Is there a gap in a qubit chain with the moves 0110 ↔ 1001, 0111 ↔ 1110 and 1011 ↔ 1101?

Each site of an infinite chain has the states |0⟩, |1⟩, and H = Σhᵢ, where hᵢ acts on 4 consecutive sites as P₁ + P₂ + P₃ + P₄, with orthogonal projectors on
P₁: |0110⟩ − 2|1001⟩
P₂: 2|0111⟩ − 3|1110⟩
P₃: 3|1011⟩ − 2|1101⟩
P₄: the span of |0001⟩, |0100⟩, |1100⟩
Bound Δ, the infimum of the positive spectrum over all finite defects and domain walls between zero-energy states.

All bounds are rounded outwards (lower ones down, upper ones up). The percentage width comes from the printed bounds, as does the percentage after “at least”, which is rounded down.

The moves conserve the count N(1). Up to period 3, the repeating patterns on which no term acts are 0, 1 and 01.

Upper bounds. H maps a finite defect in such patterns only to other shapes and positions of it, and any positive level among these is at least Δ (z is the Bloch phase per step, tried at ±1). A search of hundreds of defects for low levels gave these examples:
- …000 111 000… only hops, in steps of 1. On it 13H = 39 − 6z − 6z⁻¹. At z = 1 this is 27/13.
- …000 1 000… cannot move. On it H = 2.
- …111 0 111… only hops, in steps of 1. On it 13H = 26 − 6z − 6z⁻¹ − 6z³ − 6z⁻³. At z = 1 this is 2/13.

On 5 sites, h₁+h₂ splits the strings on which it acts into connected classes. Those with the lowest nonzero levels are:
00110 01001: [[1,−2], [−2,9]]/5, characteristic polynomial 5x² − 10x + 1, eigenvalues (5 − 2√5)/5, (5 + 2√5)/5
00111 01110 11100: [[4,−6,0], [−6,13,−6], [0,−6,22]]/13, characteristic polynomial (x − 1)(169x² − 338x + 16), eigenvalues (13 − 3√17)/13, 1, (13 + 3√17)/13
01111 10111 11011 11101 11110: [[4,0,0,−6,0], [0,13,−6,0,−6], [0,−6,13,−6,0], [−6,0,−6,13,0], [0,−6,0,0,9]]/13, characteristic polynomial x(169x² − 260x + 55)(169x² − 416x + 211), eigenvalues 0, (10 − 3√5)/13, (16 − 3√5)/13, (10 + 3√5)/13, (16 + 3√5)/13
10110 11001 11010: [[58,−26,−30], [−26,117,0], [−30,0,20]]/65, characteristic polynomial (x − 1)(65x² − 130x + 4), eigenvalues (65 − √3965)/65, 1, (65 + √3965)/65

On 7 sites, h₁+h₂+h₃+h₄ has these lowest classes:
the 21 strings connected to 0011111: eigenvalues 0.0639, 0.237, 0.364, 0.387, …
0101011 0101101 0110011 0110101 1001011 1001101 1010011: [[45,−30,0,0,0,0,0], [−30,78,−26,−30,0,0,0], [0,−26,130,0,−26,0,0], [0,−30,0,33,0,−26,0], [0,0,−26,0,97,−30,0], [0,0,0,−26,−30,85,−26], [0,0,0,0,0,−26,117]]/65, eigenvalues 0.0465, 0.519, 0.932, 1.31, …
0111111 1011111 1101111 1110111 1111011 1111101 1111110: [[4,0,0,−6,0,0,0], [0,13,−6,0,−6,0,0], [0,−6,17,−6,0,−6,0], [−6,0,−6,26,−6,0,−6], [0,−6,0,−6,22,−6,0], [0,0,−6,0,−6,13,0], [0,0,0,−6,0,0,9]]/13, eigenvalues 0.0479, 0.294, 0.605, 1, …
1010110 1011001 1011010 1100101 1100110 1101001 1101010: [[58,−26,−30,0,0,0,0], [−26,175,0,−26,0,−30,0], [−30,0,78,0,−26,0,−30], [0,−26,0,117,0,0,0], [0,0,−26,0,130,−26,0], [0,−30,0,0,−26,137,0], [0,0,−30,0,0,0,20]]/65, eigenvalues 0.0411, 0.612, 1.39, 1.56, …

Lower bounds. Let εₘ be the least nonzero level of m consecutive terms with open ends. Terms more than 3 apart commute, so their products are ≥ 0, and ‖h‖ ≤ 1. Squaring the block and adding its translates, as Knabe did, then gives Δ ≥ (mεₘ − 3²)/(m − 3), which no length below makes positive. More flexibly, a semidefinite program makes Σᵢⱼhᵢhⱼ/(m − |i − j|) − γΣhᵢ/m + Y⊗1 − 1⊗Y ≥ 0 on the block, where Y acts on the excited states of m − 1 terms, within each class of strings that they connect. Over all translates Y cancels and only distant products are missing, so H² ≥ γH and Δ ≥ γ.
m | largest matrix | εₘ ≥ | in the class of | unknowns in Y | γ | seconds
4 | 21 | 0.0411 | 1010110 | 164 | 0.0278 | 0.3
5 | 48 | 0.0409 | 10101011 | 619 | 0.153846 | 0.6
6 | 90 | 0.0455 | 101010110 | – | not run | 0.07
7 | 194 | 0.0455 | 1010101011 | – | not run | 0.2

What mattered at m = 5. Each version of that inequality is limited by a worst block state (uncertified), whose products at distance 0, 1, … add up to about the best γ, in units of its energy. With Y = 0 it has 51, <1, 38, 9, 2% of its energy on successive terms, whereas Y forces equal shares.
version | % of its energy in the leading parts of h | products by distance | γ
Y = 0 | P₂: 60, P₃: 40 | 1.000, 0.080, −1.066, −0.418, ≈0 | none
no products beyond distance 3 | P₃: 47, P₂: 38, P₄: 13, P₁: 2 | 1.0000, −0.8371, 0.0840, −0.2086 | 0.0382
full | P₂: 50, P₃: 50 | 1.000, −1.385, 1.000, −0.462, ≈0 | 0.153846

So 0.153846 ≤ Δ ≤ 2/13, a width of under 0.001% of the upper bound. The level ε₇ ≤ 0.0456, with 30, 35, 9, 15, 5, 5, 1% of its energy on successive terms, lies at least 70% below Δ: the ends put it inside the bulk gap.